Raising a lower bound with T1 and T2 operators, a few at a time: one C–H σ bond and one C–S π bond of thioformaldehyde

Thioformaldehyde (CH₂S, SMILES C=S). Bond lengths in Å: C–S 1.60; C–H3 1.08. We keep 4 electrons in 4 localized RHF/cc-pVDZ orbitals, and freeze the other 20. Filled in the mean field: 1 = σ(C–H3), 2 = π(C–S). Empty: 3 = π*(C–S), 4 = σ*(C–H3).

Let a_p and b_p remove an up and a down electron from orbital p, and E_pq = a_p†a_q + b_p†b_q. Then H = Σ h_pq E_pq + ½ Σ (pq|rs) (E_pq E_rs − δ_qr E_ps) is defined by these rounded integrals, with h_pq = h_qp and (pq|rs) = (qp|rs) = (rs|pq). Any others are set to zero. That can drop small repulsion integrals. With that and the rounding, this H is only a model of the active space. Energies are in millihartree.
h11 = −2100, h22 = −1477, h33 = −1372, h44 = −1183, h14 = −122, h23 = −225
(11|11) = 711, (11|22) = 333, (11|33) = 407, (11|44) = 641, (22|22) = 408, (22|33) = 405, (22|44) = 328, (33|33) = 452, (33|44) = 398, (44|44) = 633
(12|12) = 14, (13|13) = 29, (14|14) = 152, (23|23) = 118, (24|24) = 8, (34|34) = 20
(11|14) = 11, (11|23) = 122, (22|14) = 60, (33|14) = 89, (33|23) = 56, (44|14) = −6, (44|23) = 115
(12|13) = 19, (12|24) = 9, (12|34) = 14, (13|24) = 13, (13|34) = 21, (14|23) = 39, (24|34) = 12

E₀ is the lowest energy of this finite-basis H for 4 electrons with total spin 0. ⟨H⟩ is linear in the moments γ_pq = ⟨E_pq⟩ and Γ(pq|rs) = ⟨E_pq E_rs⟩ − δ_qr γ_ps, the spin-free one- and two-electron reduced density matrices (RDMs). As H is real, we can take the state to be real, with γ_pq = γ_qp and Γ(pq|rs) = Γ(rs|pq) = Γ(qp|sr). Minimizing ⟨H⟩ over all values of the moments that meet a chosen set of necessary conditions is a semidefinite program, and gives a lower bound (the variational 2-RDM method, or bootstrap).

Our operators are the excitations E_pq, the triplet excitations M_pq = √6 b_p†a_q, the singlet pairs S_pq = b_q a_p + b_p a_q, the triplet pairs T_pq = √6 a_q a_p, the hole pairs S† and T†, and c_p = √2 a_p and c†. The square roots only clear fractions. Averaging a state over all directions of its spin leaves γ and Γ unchanged, so we always do so, for trial states too. Then γ and Γ determine the averages of our operators' products, through ⟨a_p†a_q⟩ = γ_pq/2, ⟨a_p†b_r†b_s a_q⟩ = [2Γ(pq|rs) + Γ(ps|rq)]/6 and ⟨a_p†a_r†a_s a_q⟩ = [Γ(pq|rs) − Γ(ps|rq)]/6, and the same with a and b exchanged.

The N-representability conditions that we impose are:
- Sum rules, two for the number of electrons and one for the total spin: Σ γ_pp = 4, Σ_r Γ(pq|rr) = 3γ_pq and Σ_r Γ(pr|rq) = 0.
- The square O†O has ⟨O†O⟩ ≥ 0 for every real combination O of the operators in a chosen basis, so that their moment matrix ⟨A†B⟩ is positive semidefinite. It has a block for each type of operator, and the constant 1 counts as type E. Complete blocks give the P (S, T), Q (S†, T†) and G (E, M) conditions.

For a cubic operator O, the three-body terms cancel in the anticommutator {O†, O} = O†O + OO†, which we take as its square. So ⟨{O†, O}⟩ ≥ 0 is one more condition on the same moments (Erdahl). Cubic operators in the basis get blocks of their own, with entries ⟨{A†, B}⟩. The blocks Ec and Ma hold the products E_pq c_r (spin 1/2) and M_pq a_r (spin 3/2), and if complete they give the T2 condition. Sc and Ta hold S_pq c_r (spin 1/2) and T_pq a_r (spin 3/2), and give T1. Not all are independent, as S_pq c_r + S_qr c_p + S_rp c_q = 0. As in the T2′ condition, block Ec can also take linear operators L′ and L″, through ⟨(O + L′)†(O + L′) + (O + L″)(O + L″)†⟩ ≥ 0.

This H is small enough to diagonalize, so we do that first. To make a trial state, we take the main kets of the exact lowest state, and optimize and round their amplitudes. This trial state, which we don't normalize, gives an upper bound. In its kets, pq creates the singlet pair a_p†b_q† + a_q†b_p†, and pp creates a_p†b_p†.
ψ = 500|11 22⟩ − 110|11 33⟩ − 43|22 44⟩ + 17|11 23⟩ + 10|12 34⟩ + 10|33 44⟩ − 9|22 33⟩ − 4|14 23⟩ + 3|14 33⟩ − 2|14 22⟩ − 2|23 44⟩
Its energy is U ≈ −4773.554, and its correlation energy, counted from its first ket, is 43. The orbitals hold 1.98, 1.90, 0.10 and 0.02 electrons. By the gap we mean U minus the lower bound, and by a gain or loss a rise or fall of the lower bound. We also use E₀ to judge our progress and decide when to stop.

We start with every linear and quadratic operator in the basis. The bound is then −4775.384.

At each step we look for single operators or small groups that would rule out the current minimizer, and shortlist them, mainly by cheap estimates that use ψ. We try each candidate by solving again, and keep the one that raises the bound most per operator. Those that we show or work through are picked afterwards: the winner, and a sample that favours large gains and violations. Choices are made before rounding, and ties or very near ties are broken arbitrarily. Gains, losses and computed bounds follow from the rounded gaps, so a very small gain or loss shows as zero. Moments, matrix entries, weights and other diagnostics are each rounded from unrounded values, so they can disagree in the last digits, or show as zero when small. Numbers are computed in floating point unless they are called proved. Proved bounds are rounded outwards, and the windows between them come from the printed numbers, as do percentages. By the minimizer we mean the optimal moments, taken near their analytic centre if they aren't unique.

The dual solution is a certificate: it writes ⟨H⟩ as the bound plus nonnegative terms, such as weighted squares. A term's slack is its value in ψ, so the slacks add up to the gap and show where the bound, or ψ, falls short. In a tight certificate, an operator's square can therefore have a large weight only if the operator nearly annihilates ψ. A certificate's split into squares isn't unique, so squares that we quote in different places can come from different splits. If a square averages to −v at the minimizer, forcing it up to zero should raise the bound by about kv²/2, where k is its stiffness. A new operator often gains more than that, since it allows other squares too. One extra solve gives the stiffness of every square: 1/k = gᵀ(∇²Φ)⁻¹g, where g is the gradient of that average with respect to the independent moments, and Φ = −μ Σ log det is the interior-point solver's barrier, summed over the blocks and scalar inequalities, at the central path's point with μ = gap/200.

Step 1. The gap is 1.830. We try 22 candidates, and show 10.
Slack in each block or other part of the certificate, leaving out any that rounds to zero: E 1.02, M 0.25, S 0.03, S† 0.25, T 0.14, T† 0.14.
Terms with most slack, taking at most one from each block: the square of E34 − 0.77 E12 + 0.45 E21 − 0.23 E43 + … with weight 40 has 0.63; the square of M33 + 0.62 M44 + 0.37 M22 + 0.23 M23 + … with weight 90 has 0.20.
(a) The minimizer has γ44 = 0.0189 (0.0172 in ψ) and Γ(11|44) = 0.0009 (0.0024 in ψ). For A = S11c4 and B = S33c4,
⟨{A†, A}⟩ = 8 − 8γ11 − 4γ44 + 4Γ(11|11) + 4Γ(11|44) = 0.0005
⟨{A†, B}⟩ = 4Γ(13|13) = −0.21, ⟨{B†, B}⟩ = 8 − 8γ33 − 4γ44 + 4Γ(33|33) + 4Γ(33|44) = 7.56
So O = A + 0.03B has ⟨{O†, O}⟩ = −0.0053, against 0.0011 in ψ.
Adding S11c4 and S33c4 would give the enlarged matrix the lowest eigenvalue −0.0053, whose eigenvector's square has stiffness 63000, which suggests a gain of 0.88. They gain 0.387, though neither helps alone.
(b) The minimizer has Γ(12|34) = −0.035 (−0.027 in ψ; coefficient 28 in ⟨H⟩). For A = M11a4 and B = M21a3,
⟨{A†, A}⟩ = 3γ11 − 3Γ(11|11) − Γ(11|44) − 2Γ(14|41) = 0.0002
⟨{A†, B}⟩ = −2Γ(12|34) − Γ(14|32) = 0.048, ⟨{B†, B}⟩ = 3γ22 − 2Γ(11|22) + Γ(11|33) − Γ(12|21) − Γ(13|31) − 2Γ(22|33) − Γ(23|32) = 0.31
So O = A − 0.2B has ⟨{O†, O}⟩ = −0.0066, against 0.0033 in ψ.
Adding M11a4 and M21a3 would give eigenvalue −0.0071 and stiffness 47000, so we expect 1.2. They gain 0.555, though neither helps alone.
(c) The minimizer has Γ(12|34) = −0.035 (−0.027 in ψ; coefficient 28 in ⟨H⟩) and γ33 = 0.0994 (0.0973 in ψ). For A = S12c3, B = S13c2 and C = S22c4,
⟨{A†, A}⟩ = 4 − 2γ11 − 2γ22 − 2γ33 + 2Γ(11|22) + Γ(11|33) + 2Γ(12|21) + Γ(22|33) = 0.005
⟨{A†, B}⟩ = −2 + γ11 + γ22 + γ33 − Γ(11|22) − Γ(11|33) − Γ(12|21) − Γ(13|31) + Γ(23|32) = 0.003, ⟨{B†, B}⟩ = 4 − 2γ11 − 2γ22 − 2γ33 + Γ(11|22) + 2Γ(11|33) + 2Γ(13|31) + Γ(22|33) = 0.001
⟨{A†, C}⟩ = 2Γ(12|34) = −0.071, ⟨{B†, C}⟩ = −2Γ(12|34) − 2Γ(14|32) = 0.025, ⟨{C†, C}⟩ = 8 − 8γ22 − 4γ44 + 4Γ(22|22) + 4Γ(22|44) = 0.41
So O = A − 0.7B + 0.2C has ⟨{O†, O}⟩ = −0.018, against 0.0031 in ψ.
Adding S12c3, S13c2 and S22c4 would give eigenvalue −0.011 and stiffness 18000, so we expect 1.1. They gain 0.583, though none of them helps alone.
Gains from other candidates: E21c4, E31c1 and E34c4 → 0.659; E31c4 → 0.069; M12a3 and M31a2 → 0.387; M32a3 and M41a3 → 0.473; S11c3 and S12c4 → 0.494; S24c1 → 0.015; S34c1 and S44c2 → 0.392.
We keep M11a4 and M21a3.

Step 2. The gap is 1.275. We try 24 candidates.
Terms with most slack: the square of E34 − 0.87 E12 + 0.47 E21 − 0.35 E43 + … with weight 17 has 0.31; the square of T14 + 0.08 T23 with weight 69 has 0.14; the square of T23† + 0.08 T14† with weight 69 has 0.14.
The off-diagonal moments that lower the minimizer's energy most, relative to ψ, are Γ(14|23) = −0.076 (−0.068 in ψ; coefficient 78 in ⟨H⟩), Γ(23|23) = −0.422 (−0.418 in ψ; coefficient 118 in ⟨H⟩) and Γ(13|13) = −0.051 (−0.034 in ψ; coefficient 29 in ⟨H⟩).
As a check, we then solve for each operator not yet in block Ma, with these gains: M11a2 → 0.000; M11a3 → 0.000; M12a3 → 0.663; M12a4 → 0.000; M13a4 → 0.000; M21a2 → 0.024; M21a4 → 0.000; M22a3 → 0.000; M22a4 → 0.028; M23a4 → 0.001; M31a2 → 0.139; M31a3 → 0.003; M31a4 → 0.022; M32a3 → 0.000; M32a4 → 0.003; M33a4 → 0.028; M41a2 → 0.000; M41a3 → 0.000; M41a4 → 0.002; M42a3 → 0.004; M42a4 → 0.000; M43a4 → 0.001.
The best of these is also the best of our candidates. We keep M12a3, which takes two electrons from π(C–S) and π*(C–S) and puts one into σ(C–H3). Since M12a3 puts an electron into the nearly full σ(C–H3), and its adjoint puts an electron into the nearly full π(C–S), both nearly annihilate ψ, and its square averages to only 0.0018 there. The new certificate has M12a3 in the square of M12a3 − 0.28 M11a4 + 0.11 M21a3, with weight 129.

Step 3. The gap is 0.612. We try 23 candidates, and show 7.
Slack by part: E 0.22, M 0.04, S 0.04, S† 0.09, T 0.05, T† 0.05, Ma 0.12.
Terms with most slack: the square of E23 − 0.86 E14 − 0.76 E22 + 1.5 + … with weight 106 has 0.15; the square of M11a4 + 0.18 M12a3 − 0.13 M21a3 with weight 100 has 0.12; the square of T14 + 0.51 T23 with weight 37 has 0.05.
(a) The minimizer has Γ(13|13) = −0.044 (−0.034 in ψ; coefficient 29 in ⟨H⟩). For A = M12a3, B = M21a3 and C = M31a2,
⟨{A†, A}⟩ = 3γ11 − 2Γ(11|22) − 2Γ(11|33) − Γ(12|21) − Γ(13|31) + Γ(22|33) − Γ(23|32) = 0.0015
⟨{A†, B}⟩ = −3Γ(12|12) = −0.022, ⟨{B†, B}⟩ = 3γ22 − 2Γ(11|22) + Γ(11|33) − Γ(12|21) − Γ(13|31) − 2Γ(22|33) − Γ(23|32) = 0.31
⟨{A†, C}⟩ = 3Γ(13|13) = −0.133, ⟨{B†, C}⟩ = −3Γ(23|23) = 1.26, ⟨{C†, C}⟩ = 3γ33 + Γ(11|22) − 2Γ(11|33) − Γ(12|21) − Γ(13|31) − 2Γ(22|33) − Γ(23|32) = 5.66
So O = A − 0.2B + 0.07C has ⟨{O†, O}⟩ = −0.0035, against 0.0018 in ψ.
Adding M31a2 would give eigenvalue −0.0042 and stiffness 7900, so we expect 0.070. It gains 0.203.
(b) For A = S11c4 and B = S33c4,
⟨{A†, A}⟩ = 8 − 8γ11 − 4γ44 + 4Γ(11|11) + 4Γ(11|44) = 0.0021
⟨{A†, B}⟩ = 4Γ(13|13) = −0.177, ⟨{B†, B}⟩ = 8 − 8γ33 − 4γ44 + 4Γ(33|33) + 4Γ(33|44) = 7.54
So O = A + 0.02B has ⟨{O†, O}⟩ = −0.0020, against 0.00003 in ψ.
Adding S11c4 and S33c4 would give eigenvalue −0.0021 and stiffness 43000, so we expect 0.095. They gain 0.110, though neither helps alone.
Gains from other candidates: M12a4 and M22a3 → 0.014; M22a4, M31a2 and M32a4 → 0.233; M41a4 → 0.011; M42a3 → 0.031; S12c4, S22c3 and S44c3 → 0.059.
We keep M31a2, which takes two electrons from σ(C–H3) and π(C–S) and puts one into π*(C–S).

Step 4. The gap is 0.409. We try 23 candidates, and show 7.
Slack by part: E 0.227, M 0.028, S 0.030, S† 0.066, T 0.024, T† 0.024, Ma 0.010.
The minimizer has Γ(12|13) = 0.0007 (0.0012 in ψ; coefficient 38 in ⟨H⟩). For A = M21a2, B = M12a3 and C = M31a2,
⟨{A†, A}⟩ = 3γ22 − Γ(11|22) − 2Γ(12|21) − 3Γ(22|22) = 0.0059
⟨{A†, B}⟩ = 3Γ(12|13) = 0.0022, ⟨{B†, B}⟩ = 3γ11 − 2Γ(11|22) − 2Γ(11|33) − Γ(12|21) − Γ(13|31) + Γ(22|33) − Γ(23|32) = 0.0023
⟨{A†, C}⟩ = 3γ23 − 2Γ(11|23) − Γ(12|31) − 3Γ(22|23) = −0.192, ⟨{B†, C}⟩ = 3Γ(13|13) = −0.114, ⟨{C†, C}⟩ = 3γ33 + Γ(11|22) − 2Γ(11|33) − Γ(12|21) − Γ(13|31) − 2Γ(22|33) − Γ(23|32) = 5.65
So O = A + 0.8B + 0.05C has ⟨{O†, O}⟩ = −0.0033, against 0.00074 in ψ.
Adding M21a2 would give eigenvalue −0.0024 and stiffness 18000, so we expect 0.052. It gains 0.037.
Other candidates:
add | lowest eigenvector of the enlarged matrix | eigenvalue −v | eigenvector's square in ψ | k | kv²/2 | gain
M21a2, M23a4, M31a3, M32a4 | 0.6 M31a3 − 0.6 M12a3 − 0.5 M21a2 + 0.3 M32a4 + … | −0.0050 | 0.00016 | 8800 | 0.11 | 0.221
M21a2, M31a3, M32a4 | 0.6 M21a2 + 0.6 M12a3 − 0.5 M31a3 − 0.1 M32a4 + … | −0.0039 | 0.00077 | 10000 | 0.076 | 0.145
M23a4, M31a3, M32a4 | 0.7 M31a3 − 0.6 M12a3 + 0.3 M32a4 − 0.3 M11a4 + … | −0.0039 | 0.00017 | 12000 | 0.091 | 0.112
M42a3 | 0.9 M12a3 − 0.4 M11a4 − 0.3 M42a3 + 0.1 M21a3 + … | −0.00044 | 0.00021 | 190000 | 0.018 | 0.037
S11c3, S12c4, S13c4 | 0.8 S13c4 + 0.6 S12c4 + 0.08 S11c3 | −0.0036 | 0.00056 | 7000 | 0.045 | 0.039
S11c4, S23c4, S33c1, S33c4 | 0.7 S23c4 + 0.7 S11c4 − 0.09 S33c1 + 0.04 S33c4 | −0.0031 | 0.00058 | 14000 | 0.067 | 0.037
We keep M21a2, M23a4, M31a3 and M32a4.

Step 5. The gap is 0.188. We try 21 candidates, and show 8.
Slack by part: E 0.093, M 0.065, S 0.007, S† 0.011, Ma 0.012.
Terms with most slack: the square of E14 + 0.26 E23 − 0.23 E22 + 0.43 + … with weight 367 has 0.060; the square of M13 − 0.65 M24 − 0.04 M12 − 0.04 M43 + … with weight 14 has 0.045.
(a) The minimizer has γ33 = 0.0979 (0.0973 in ψ) and Γ(22|23) = 0.0656 (0.0650 in ψ; coefficient 0 in ⟨H⟩). For A = S22c3, B = S33c2 and C = S11c3,
⟨{A†, A}⟩ = 8 − 8γ22 − 4γ33 + 4Γ(22|22) + 4Γ(22|33) = 0.0024
⟨{A†, B}⟩ = 4γ23 − 4Γ(22|23) − 4Γ(23|33) = −0.0025, ⟨{B†, B}⟩ = 8 − 4γ22 − 8γ33 + 4Γ(22|33) + 4Γ(33|33) = 0.0025
⟨{A†, C}⟩ = 4Γ(12|12) = 0.0345, ⟨{B†, C}⟩ = −4Γ(12|13) = −0.005, ⟨{C†, C}⟩ = 8 − 8γ11 − 4γ33 + 4Γ(11|11) + 4Γ(11|33) = 0.43
So O = A + 0.5B − 0.1C has ⟨{O†, O}⟩ = −0.0016, against 0.0018 in ψ.
Adding S11c3, S22c3 and S33c2 would give eigenvalue −0.0015 and stiffness 30000, so we expect 0.034. They gain 0.018, though none of them helps alone.
(b) The minimizer has Γ(11|33) = 0.1912 (0.1892 in ψ). For A = M22a4, B = M11a4, C = M12a3 and D = M23a4,
⟨{A†, A}⟩ = 3γ22 − 3Γ(22|22) − Γ(22|44) − 2Γ(24|42) = 0.01553
⟨{A†, B}⟩ = −Γ(11|22) − 2Γ(12|21) = −0.00639, ⟨{B†, B}⟩ = 3γ11 − 3Γ(11|11) − Γ(11|44) − 2Γ(14|41) = 0.00451
⟨{A†, C}⟩ = −2Γ(12|43) − Γ(13|42) = 0.00436, ⟨{B†, C}⟩ = Γ(12|43) − Γ(13|42) = −0.00256, ⟨{C†, C}⟩ = 3γ11 − 2Γ(11|22) − 2Γ(11|33) − Γ(12|21) − Γ(13|31) + Γ(22|33) − Γ(23|32) = 0.00222
⟨{A†, D}⟩ = −3Γ(22|23) + Γ(23|44) − Γ(24|43) = −0.1959, ⟨{B†, D}⟩ = −Γ(11|23) − 2Γ(12|31) = 0.001, ⟨{C†, D}⟩ = 3Γ(12|42) = −0.001, ⟨{D†, D}⟩ = 3γ22 − 2Γ(22|33) − 2Γ(22|44) − Γ(23|32) − Γ(24|42) + Γ(33|44) − Γ(34|43) = 5.65
So O = A + 0.9B − 0.8C + 0.03D has ⟨{O†, O}⟩ = −0.00075, against 0.00083 in ψ.
Adding M22a4 would give eigenvalue −0.00079 and stiffness 23000, so we expect 0.007. It gains 0.043.
Gains from other candidates: M33a4 → 0.043; M42a3 → 0.031; S11c2 and S33c2 → 0.005; S13c4 and S24c1 → 0.004; S14c3 and S33c2 → 0.002; S22c4, S23c4 and S44c1 → 0.005.
We keep M22a4, which takes two electrons from π(C–S) and σ*(C–H3) and puts one into π(C–S). The new certificate has M22a4 in the square of M22a4 + 0.76 M21a2 + 0.63 M11a4 + 0.22 M21a3 + …, with weight 62, and its cross terms with M22a4 supply 94 of the coefficient 120 of Γ(14|22) in ⟨H⟩.

Step 6. The gap is 0.145. We try 14 candidates, and show 6.
add | eigenvector | −v | in ψ | k | kv²/2 | gain
M32a3, M41a3, M43a4 | 0.7 M43a4 + 0.7 M32a3 − 0.1 M41a3 | −0.0012 | 0.00065 | 9800 | 0.007 | 0.006
M41a3, M42a4, M43a4 | 0.8 M43a4 − 0.6 M42a4 − 0.1 M41a3 | −0.0012 | 0.00069 | 10000 | 0.007 | 0.007
M42a3 | 0.8 M42a3 − 0.6 M22a4 − 0.2 M21a3 − 0.1 M31a3 + … | −0.00069 | 0.000038 | 27000 | 0.006 | 0.015
S11c2, S33c2 | S33c2 + 0.019 S11c2 | −0.00019 | 0.000012 | 78000 | 0.001 | 0.001
S13c4, S24c1, S44c2 | 0.8 S13c4 − 0.6 S24c1 − 0.03 S44c2 | −0.00085 | 0.00018 | 55000 | 0.020 | 0.020
S24c1, S34c1, S44c2 | 0.8 S24c1 + 0.6 S34c1 + 0.09 S44c2 | −0.00068 | 0.0016 | 8200 | 0.002 | 0.001
We keep M42a3, which takes two electrons from π(C–S) and π*(C–S) and puts one into σ*(C–H3). Since M42a3 takes an electron from the nearly empty π*(C–S), and its adjoint takes an electron from the nearly empty σ*(C–H3), both nearly annihilate ψ, and its square averages to only 0.0018 there. The new certificate has M42a3 in the square of M42a3 + 0.42 M12a3 − 0.4 M31a3 − 0.12 M21a2 + …, with weight 56, and its cross terms with M42a3 supply 18 of the coefficient 26 of Γ(13|42) in ⟨H⟩.

Step 7. The gap is 0.130. We try 10 candidates, and show 5.
Slack by part: E 0.051, M 0.010, S 0.010, S† 0.051, Ma 0.008.
Terms with most slack: the square of E14 − 0.12 E22 + 0.12 E23 + 0.2 + … with weight 481 has 0.051; the square of S12† + 0.06 S13† + 0.05 S34† − 0.04 S24† with weight 74 has 0.047; the square of M14 + 0.44 M23 − 0.12 M32 − 0.09 M41 + … with weight 56 has 0.010.
(a) The minimizer has Γ(13|31) = −0.0963 (−0.0955 in ψ; coefficient 29 in ⟨H⟩) and Γ(24|43) = −0.0006 (0.0001 in ψ; coefficient 24 in ⟨H⟩). For A = S13c4, B = S24c1 and C = S44c2,
⟨{A†, A}⟩ = 4 − 2γ11 − 2γ33 − 2γ44 + 2Γ(11|33) + Γ(11|44) + 2Γ(13|31) + Γ(33|44) = 0.0008
⟨{A†, B}⟩ = γ23 − Γ(11|23) − Γ(12|31) − Γ(23|44) − Γ(24|43) = 0.00102, ⟨{B†, B}⟩ = 4 − 2γ11 − 2γ22 − 2γ44 + Γ(11|22) + Γ(11|44) + 2Γ(22|44) + 2Γ(24|42) = 0.0007
⟨{A†, C}⟩ = −2Γ(12|34) − 2Γ(14|32) = 0.014, ⟨{B†, C}⟩ = 2γ14 + 2Γ(12|24) − 2Γ(14|44) = −0.006, ⟨{C†, C}⟩ = 8 − 4γ22 − 8γ44 + 4Γ(22|44) + 4Γ(44|44) = 0.43
So O = A − 0.9B − 0.04C has ⟨{O†, O}⟩ = −0.0013, against 0.00036 in ψ.
Adding S13c4, S24c1 and S44c2 would give eigenvalue −0.00071 and stiffness 59000, so we expect 0.015. They gain 0.017, though none of them helps alone.
(b) The minimizer has γ33 = 0.0977 (0.0973 in ψ). For A = S33c2 and B = S11c2,
⟨{A†, A}⟩ = 8 − 4γ22 − 8γ33 + 4Γ(22|33) + 4Γ(33|33) = 0.002618
⟨{A†, B}⟩ = 4Γ(13|13) = −0.1426, ⟨{B†, B}⟩ = 8 − 8γ11 − 4γ22 + 4Γ(11|11) + 4Γ(11|22) = 7.54
So O = A + 0.02B has ⟨{O†, O}⟩ = −0.000070, against 0.000035 in ψ.
Adding S11c2 and S33c2 would give eigenvalue −0.000078 and stiffness 130000, so we expect less than 0.001. They gain 0.000.
(c) The minimizer has Γ(24|43) = −0.0006 (0.0001 in ψ; coefficient 24 in ⟨H⟩) and Γ(34|43) = 0.0015 (0.0011 in ψ; coefficient 20 in ⟨H⟩). For A = M43a4, B = M42a4 and C = M41a3,
⟨{A†, A}⟩ = 3γ44 − Γ(33|44) − 2Γ(34|43) − 3Γ(44|44) = 0.0012
⟨{A†, B}⟩ = −Γ(23|44) − 2Γ(24|43) = 0.0002, ⟨{B†, B}⟩ = 3γ44 − Γ(22|44) − 2Γ(24|42) − 3Γ(44|44) = 0.0092
⟨{A†, C}⟩ = Γ(13|34) − Γ(14|33) + 3Γ(14|44) = 0.0135, ⟨{B†, C}⟩ = Γ(12|34) − Γ(14|32) = −0.0478, ⟨{C†, C}⟩ = 3γ44 + Γ(11|33) − 2Γ(11|44) − Γ(13|31) − Γ(14|41) − 2Γ(33|44) − Γ(34|43) = 0.326
So O = A − 0.7B − 0.14C has ⟨{O†, O}⟩ = −0.0013, against 0.0010 in ψ.
Adding M41a3, M42a4 and M43a4 would give eigenvalue −0.00088 and stiffness 14000, so we expect 0.005. They gain 0.005, though none of them helps alone.
Gains from other candidates: M32a3, M41a3 and M43a4 → 0.004; S11c2, S13c4 and S24c1 → 0.006.
We keep S13c4, S24c1 and S44c2. The new certificate has S44c2 in the square of S13c4 − 0.76 S24c1 − 0.05 S44c2, with weight 36, and its cross terms with S44c2 supply 6.6 of the coefficient 28 of Γ(12|34) in ⟨H⟩.

Step 8. The gap is 0.113. We try 18 candidates.
As a check, we then solve for each operator not yet in block Sc, with these gains: S11c2 → 0.005; S11c3 → 0.005; S11c4 → 0.000; S12c3 → 0.000; S12c4 → 0.009; S13c2 → 0.000; S14c2 → 0.009; S14c3 → 0.001; S22c1 → 0.000; S22c3 → 0.004; S22c4 → 0.000; S23c1 → 0.000; S23c4 → 0.000; S24c3 → 0.000; S33c1 → 0.000; S33c2 → 0.003; S33c4 → 0.000; S34c1 → 0.001; S34c2 → 0.000; S44c1 → 0.000; S44c3 → 0.008.
The best of these is also the best of our candidates. We keep S12c4, which takes three electrons from σ(C–H3), π(C–S) and σ*(C–H3).

With 14 operators added, the bound is −4773.658 and the gap is 0.104. We stop here, because little is left to gain in this way.

To judge what completing one block would gain, we can add up kv²/2 over the negative eigenvectors that it would have at the last minimizer:
block | lowest eigenvalue | Σ kv²/2 | gain
Ec | −0.0015 | 0.085 | 0.089
Ma | −0.0011 | 0.017 | 0.041
Sc | −0.0011 | 0.017 | 0.041
Ta | 0 | 0 | 0.000
Completing every cubic block would leave a gap of 0.015.

To see which of the first 7 choices still matter, we take each out of the final basis in turn:
operators | gain when added | loss if removed now
M11a4, M21a3 | 0.555 | 0.041
M12a3 | 0.663 | 0.118
M31a2 | 0.203 | 0.010
M21a2, M23a4, M31a3, M32a4 | 0.221 | 0.191
M22a4 | 0.043 | 0.014
M42a3 | 0.015 | 0.017
S13c4, S24c1, S44c2 | 0.017 | 0.026

Call an orbital full if it holds over 1.5 electrons in ψ, empty if under 0.5, and otherwise half-full. This is what the bound loses when a whole class of operators is taken out of the basis, leaving aside the constant and any linear operators:
block | takes electrons from | puts them into | operators | loss
Ma | empty, full | full | 4 | 0.258
Ma | full, full | full | 1 | 0.001
Ma | empty, empty | full | 1 | 0.024
Ma | full, full | empty | 1 | 0.010
Ma | empty, full | empty | 3 | 0.061
Sc | empty, full, full | – | 2 | 0.026
Sc | empty, empty, full | – | 2 | 0.026

The sum-of-squares certificate for the conditions that we chose, rounded to rational numbers and verified in exact arithmetic, proves E₀ ≥ −4773.659. These are some of its main squares:
weight | operator | slack
395 | E14 + 0.15 E23 + 0.09 E41 + 0.07 E32 + … | 0.036
122 | M14 + 0.14 M23 − 0.09 M41 − 0.05 M32 + … | 0.010
113 | S22† + 0.35 S11† + 0.22 S33† − 0.17 S23† + … | 0.005
105 | M12a3 + 0.66 M22a4 + 0.23 M21a3 − 0.19 M31a3 + … | 0.003
99 | M42a3 − 0.69 M31a3 − 0.18 M11a4 + 0.13 M21a2 + … | 0.005
47 | M11a4 − 0.73 M31a3 − 0.45 M21a2 − 0.22 M32a4 + … | 0.0003
To see why E14 and E41 go together, note that E14|22 44⟩ = E41|11 22⟩. These kets have amplitudes −43 and 500 in ψ, so they cancel in E14 + 0.086 E41. Its square averages to 0.0027 in ψ, against 0.017 for E14 alone.
Note that M14|22 44⟩ = −M41|11 22⟩. These kets have amplitudes −43 and 500 in ψ, so they cancel in M14 − 0.086 M41. Its square averages to 0.0023 in ψ, against 0.047 for M14 alone.
Note that S22†|11 33⟩ = S33†|11 22⟩. These kets have amplitudes −110 and 500 in ψ, so they cancel in S22† + 0.22 S33†. Its square averages to 0.0002 in ψ, against 0.18 for S22† alone.

With the trial state, we have proved −4773.659 ≤ E₀ ≤ −4773.554, a window of 0.105, or 0.24% of ψ's correlation energy. Our earlier diagonalization gave E₀ ≈ −4773.569, so the lower bound is off by 0.090 and the upper by 0.015.